Is there a gap in a four-state chain with the moves 02 ↔ 20 and 03 ↔ 12 ↔ 30?

Each site of an infinite chain has the states |0⟩, |1⟩, |2⟩, |3⟩, and H = Σhᵢ, where hᵢ acts on 2 consecutive sites as 3P₁ + 2P₂ + (1/2)P₃, with orthogonal projectors on
P₁: |02⟩ − |20⟩
P₂: |03⟩ − 2|12⟩ − |30⟩
P₃: |31⟩
Bound Δ, the infimum of the positive spectrum over all finite defects and domain walls between zero-energy states.

All bounds are rounded outwards (lower ones down, upper ones up).

The moves conserve the counts N(1) − N(2) and N(1) + N(3). Up to period 3, the repeating patterns on which no term acts are 0, 1, 2, 3, 01, 23, 001, 011, 132, 223 and 233.

On 3 sites, h₁+h₂ splits the strings on which it acts into connected classes:
002 020 200 (and 1 more with this spectrum): [[3,−3,0], [−3,6,−3], [0,−3,3]]/2, eigenvalues 0, 3/2, 9/2
003 012 030 102 120 300: [[2,−4,−2,0,0,0], [−4,8,4,0,0,0], [−2,4,4,0,−4,−2], [0,0,0,9,−9,0], [0,0,−4,−9,17,4], [0,0,−2,0,4,2]]/6, characteristic polynomial x³(9x³ − 63x² + 125x − 69), eigenvalues 0 (×3), 0.930, 2.05, 4.02
021 201: [[3,−3], [−3,3]]/2, eigenvalues 0, 3
023 203 212 230 (and 1 more with this spectrum): [[9,−9,0,0], [−9,11,−4,−2], [0,−4,8,4], [0,−2,4,2]]/6, characteristic polynomial x²(2x² − 10x + 11), eigenvalues 0 (×2), (5 − √3)/2, (5 + √3)/2
031 121 301: [[5,−4,−2], [−4,8,4], [−2,4,2]]/6, characteristic polynomial x(6x² − 15x + 5), eigenvalues 0, (15 − √105)/12, (15 + √105)/12
033 123 303 312 330: [[2,−4,−2,0,0], [−4,8,4,0,0], [−2,4,4,−4,−2], [0,0,−4,11,4], [0,0,−2,4,2]]/6, characteristic polynomial x²(6x − 11)(3x² − 8x + 1), eigenvalues 0 (×2), (4 − √13)/3, 11/6, (4 + √13)/3
103 112 130: [[1,−2,−1], [−2,4,2], [−1,2,1]]/3, eigenvalues 0 (×2), 2
131 (and 5 more with this spectrum): 1/2

Lower bounds. Let εₘ be the least nonzero level of m consecutive terms with open ends. Terms more than 1 apart commute, so their products are ≥ 0, and ‖h‖ ≤ 3. Squaring the block and adding its translates, as Knabe did, then gives Δ ≥ (mεₘ − 3)/(m − 1), which no length below makes positive. A semidefinite program also looks for a γ for which H² − γH splits into positive m-term pieces and positive distant products, so Δ ≥ γ.
m | largest matrix | εₘ ≥ | in the class of | unknowns in the program | γ | seconds
2 | 6 | 0.1314 | 033 | 3 | fails (≈ −0.25) | 0.02
3 | 15 | 0.0698 | 0331 | 35 | fails (≈ −0.088) | 0.07
4 | 35 | 0.0362 | 00333 | 333 | fails (≈ −0.038) | 0.3
5 | 84 | 0.0193 | 003331 | – | not run | 0.2
6 | 210 | 0.0129 | 0003333 | – | not run | 0.9

Upper bounds. H maps a finite defect in such patterns only to other shapes and positions of it, and any positive level among these is at least Δ (z is the Bloch phase per step, tried at ±1). A search of dozens of defects for low levels gave these examples:
- …333 111… cannot move. On it H = 1/2.
- …111 2 111…, …111 03 111… and …111 30 111… form a closed class, which stays in place. On it 6H = [[8,−4,4], [−4,5,−2], [4,−2,2]]. Here there is 1 zero mode, and the next level is (15 − √105)/12 ≤ 0.3961.
- …000 2 000… only hops, in steps of 1. On it 2H = 6 − 3z − 3z⁻¹. Its rank is 0 at z = 1 but 1 at z = −1. So a band rises continuously from zero, as about 1.5 times the squared change in wave number.

Hence Δ = 0, and no block of any length could give a positive bound.